Particular solutions in a convex quadrilateral

The vertices are A(0, 0), B(2, 0), C(3, 2) and D(0, 1), anticlockwise. Enclose the lowest eigenvalues of the continuum −∇² with hard walls.

Bounds are rounded outwards (lower ones down, upper ones up), and the relative error ε is rounded up.

In polar coordinates about a corner, with θ = 0 on the next side and continuous across the polygon, write [ν] = J_ν(2.65r) sin νθ. If ν is a multiple of 180°/angle, this vanishes on both adjacent sides. The sum u of the terms below solves −∇²u = 2.65²u exactly, and is fitted to be small on the walls. Every fit starts from an accurate finite-element estimate of the level.

corner | angle | terms | r, θ at (1.4, 0.8) | value there
A | 90° | −2.78[2] − 1.14[4] − 0.5[6] − 1.13[8] | 1.612, 29.7° | −1.007
B | 116.57° | 1.99[1.544] − 2.56[3.088] − 0.05[4.633] + 1.14[6.177] − 2.75[7.721] | 1.000, 63.4° | 1.185
C | 45° | none | 2.000, 18.4° | 0
D | 108.43° | 1.03[1.660] − 1.55[3.320] + 0.3[4.980] + 1.39[6.640] | 1.414, 81.9° | 0.825

side | u at its midpoint, corner by corner | proved bound on its size along the side
AB | 0.0029 | 0.0037
BC | 0.2665 − 0.2673 = −0.0008 | 0.0048
CD | 0.5242 − 0.5185 = 0.0057 | 0.0061
DA | −0.00012 | 0.0020

On the disc of radius 0.6 about (1.4, 0.8), the angular mean of u is 1.003 J₀(2.65r), whose square integrates to 1.003²π×0.6²(J₀² + J₁²), with J₀ = 0.461 and J₁ = 0.569 at the rim. So ‖u‖ ≥ 0.781. Then ε = (wall maximum)√area/‖u‖ ≤ 0.0061√3.5/0.781 ≤ 0.015, and Moler–Payne puts a level between 2.65²/(1 ± ε), in [6.91, 7.13]. It is λ₁, since finite elements prove λ₂ ≥ 12.3. Longer sums, with the wavenumber refitted, give:

terms | relative error ε | lower | upper | time
16 | 0.0021 | 7.011 | 7.041 | 0.1 s
24 | 0.00011 | 7.0254 | 7.0270 | 0.2 s
32 | 6.3×10⁻⁶ | 7.026136 | 7.026226 | 0.2 s
40 | 7.3×10⁻⁷ | 7.026175 | 7.026187 | 0.3 s

With one corner left out and all 32 terms placed at the others, ε is 0.0082 without B (ν = 1.544), 0.0032 without D (ν = 1.660), 0.00034 without A (ν = 2) and 9.4×10⁻⁶ without C (ν = 4).

Higher levels are enclosed in the same way, and numbered by finite-element bounds on their neighbours.

level | the one before ≤ | the next ≥ | ε, 40 terms | enclosure
2 | 7.03 | 18.6 | 2.3×10⁻⁶ | 12.411227 to 12.411285
3 | 12.5 | 22.6 | 3.4×10⁻⁶ | 18.85195 to 18.85208
4 | 18.9 | 26.7 | 4.1×10⁻⁶ | 22.96846 to 22.96866